Densest packings on the sodalite net that avoid given separations

The infinite sodalite net has sites (2,1,0), (1,2,0), (2,0,1), (0,2,1), (1,0,2), (0,1,2), repeated with periods (2,2,2), (2,−2,2) and (−2,2,2), with metric R² = x² + y² + z². Each site has an occupation n = 0 or 1. Pairs fall into symmetry classes, and no two particles may form a pair of an excluded class.

class | R² | example | pairs per site
2 | 4 | (2,−1,0) to (2,1,0) | 1
4 | 8 | (2,1,0) to (0,1,2) | 2
5 | 10 | (−2,1,0) to (1,2,0) | 4
7 | 14 | (1,2,0) to (−2,0,1) | 8

Bound the greatest density θ of this hard-core gas, over all configurations, when the excluded classes are {2}, {2, 4}, {2, 4, 5} or {2, 4, 5, 7}.

An inequality that holds in every state of a small cluster can be averaged over all the cluster's symmetry images. That makes it a linear constraint on θ = ⟨n⟩ in any configuration, periodic or not. Below, a, b, c, … are the values on a cluster's sites, in order, and brackets give the classes of their pairs.

Excluding {2}.
On the pair a (2,−1,0), b (2,1,0) [excluded], ⟨(1−a)(1−b)⟩ = 1 − 2θ ≥ 0. Hence θ ≤ 1/2.
With particles only at (2,1,0), (1,2,0), (2,0,1), with periods (2,2,2), (2,−2,2), (−2,2,2) (6-site cell, space group R32), θ = 1/2 is attained.

Excluding {2, 4}. The bound θ ≤ 1/2 still holds.
With the same packing, θ = 1/2 is attained.

Excluding {2, 4, 5}.
On the triangle a (2,−1,0), b (1,2,0), c (3,2,0) [all pairs excluded], only one particle fits, so 1 − 3θ ≥ 0. Hence θ ≤ 1/3.
On a cluster of 20 sites, optimized weights (not listed), checked on all 1,733 allowed states, give 69 − 260θ ≥ 0. Hence θ ≤ 69/260.
With particles only at (2,1,0), (1,0,2), (0,2,3), with periods (4,0,0), (0,4,0), (0,0,4) (12-site cell, space group R32), θ = 1/4, which is 1/65 short.

Excluding {2, 4, 5, 7}.
On a (2,0,−1), b (0,2,−1), c (2,−1,0), d (2,1,0), e (−1,2,0), f (3,2,0), g (2,3,0), k (2,0,1), l (−1,0,2), m (1,0,2), o (3,0,2), p (0,1,2), r (0,3,2), add these lines, whose means follow the arrows:
  4c + f − k − 3(b + d) − 4(l + m + p + r) → −18θ
  4(lp + mp) + dk + km − (be + df + fg) − 3ck − 4ac → 0, in a further class 1, with R² = 2
  3(dm + kp) + 2bd − (af + bg + cm + fk) − 4co → 0, in a further class 3, with R² = 6
  3dr − 3cp → 0, in a further class 6, with R² = 12
Over 89 allowed states the least sum is −4, so 2 − 9θ ≥ 0. Hence θ ≤ 2/9.
With particles only where x − z ≡ 1 mod 6 (18-site cell, space group Fmmm), θ = 2/9 is attained.

excluded classes | sites in the largest cluster that the bound uses | upper bound | packing's density | gap relative to that density
{2} | 2 | 1/2 | 1/2 | 0
{2, 4} | 2 | 1/2 | 1/2 | 0
{2, 4, 5} | 20 | 69/260 | 1/4 | 6.2%
{2, 4, 5, 7} | 13 | 2/9 | 2/9 | 0